Ground state of 14 particles with the Yukawa repulsion exp(−2r)/r in a 3D harmonic trap

14 identical classical particles move in 3 dimensions, each with the energy U = ρ²/2 at distance ρ from the centre. Each of the 91 pairs adds v = exp(−2r)/r, with r the straight-line distance. Enclose the lowest energy E₀ over all configurations.

Bounds, including the cost of any other n, are rounded outwards (lower ones down, upper ones up). Gaps come from the printed bounds.

The tangent in r² at r = 1.45 gives v ≥ 0.11194 − 0.035195r² (rounded outwards). As Σ_pairs r² ≤ 14 Σρ², each particle is left with U − 0.49273ρ² ≥ 0, and E₀ ≥ 10.18.

The best of 600 numerical descents (point group C2v), with its particles grouped by ρ, and with distances and energies from the unrounded positions:
particles | ρ | nearest r | ΣU | Σv within
1 | 0.008 | 1.095 | 3×10⁻⁵ | 0
13 | 1.1 to 1.14 | 1 to 1.12 | 8.1731 | 3.5608
Pairs between rows add 1.2318. The total, verified and rounded up, gives E₀ ≤ 12.966.

Let K(x, x′) = Σ_m K_m(ρ, ρ′) P_m(cos γ), with Legendre polynomials of the angle γ at the centre. If each K_m is a positive semidefinite form in a few functions of ρ, then Σ_ij K, with i = j included, is a sum of squares. Subtracting it and sharing the one-body terms among the pairs gives E₀ ≥ 91 min [v − 2K(x, x′) + W(x) + W(x′)] with W = [U − K(x, x)]/13. With functions adapted to the trial configuration above, a semidefinite program picks K at sampled positions, and the minimum is then bounded rigorously on small cells, and far out by the growth of U. Its dual, the relaxed optimum, is a pair distribution that no configuration need have. The table gives its (uncertified) particle count and mean ρ in zones cut midway between the rows above. Gaps are relative to 14a|v′(a)| = 4.95, with a = 1.06 the median nearest distance.
functions for m = 0, 1, … | relaxed optimum | lower bound | gap | seconds
3 1 1 | 0.9 at 0.15, 13.1 at 1.01 | 11.07 | 38% | 7.5
4 2 1 1 1 | 0.07 at 0.4, 13.93 at 1.02 | 12.234 | 15% | 7.1
4 2 2 2 1 1 | 1.08 at 0.05, 12.92 at 1.12 | 12.890 | 1.5% | 7.1
5 3 3 2 2 2 1 1 | 1 at 0.01, 13 at 1.12 | 12.907 | 1.2% | 6.9
6 4 3 3 3 2 2 1 1 0 1 0 1 | 1 at ≈0, 13 at 1.12 | 12.912 | 1.1% | 9.2

A harmonic costs nothing on a thin shell where its own sum vanishes. On the trial's largest row, the unrounded angles give Σ_ij P_m(cos γ) = 0.0005, 0.03, 0.22, 0.09, 3.1, 44.39, 20.36, 5.2, 0.76, 11.2, 11.04, 23.74 for m = 1 to 12. Of the best kernel's gap of 0.054 (with shares from unrounded values), 41% is the trial's Σ_ij K, led by m = 5 (20%) and m = 3 (14%). Passing from sampled positions to whole cells loses 2%, and the rest is pairs above the minimum.

The number n of particles with ρ < 0.5625 is 1 in the trial and 1 in the best kernel's relaxed optimum. Once n is fixed, pairs with two, one or no particles there can have separate minima. For n = 1 a new kernel gives 13 × 0.141649 + 78 × 0.141873 ≥ 12.907. One more kernel is made for n = 0 and one for n = 2 to 14 together (26 s in all), and each n takes the best bound from any kernel, the earlier ones included:
n | E, at least
0 | 13.051
1 | 12.912
2 | 13.041
3 | 13.187
4 to 14 | 13.331
Every ground state thus has n = 1, and any other n costs at least 0.075 more. In all, 12.912 ≤ E₀ ≤ 12.966, a gap of 1.1% against the tangent's 56%.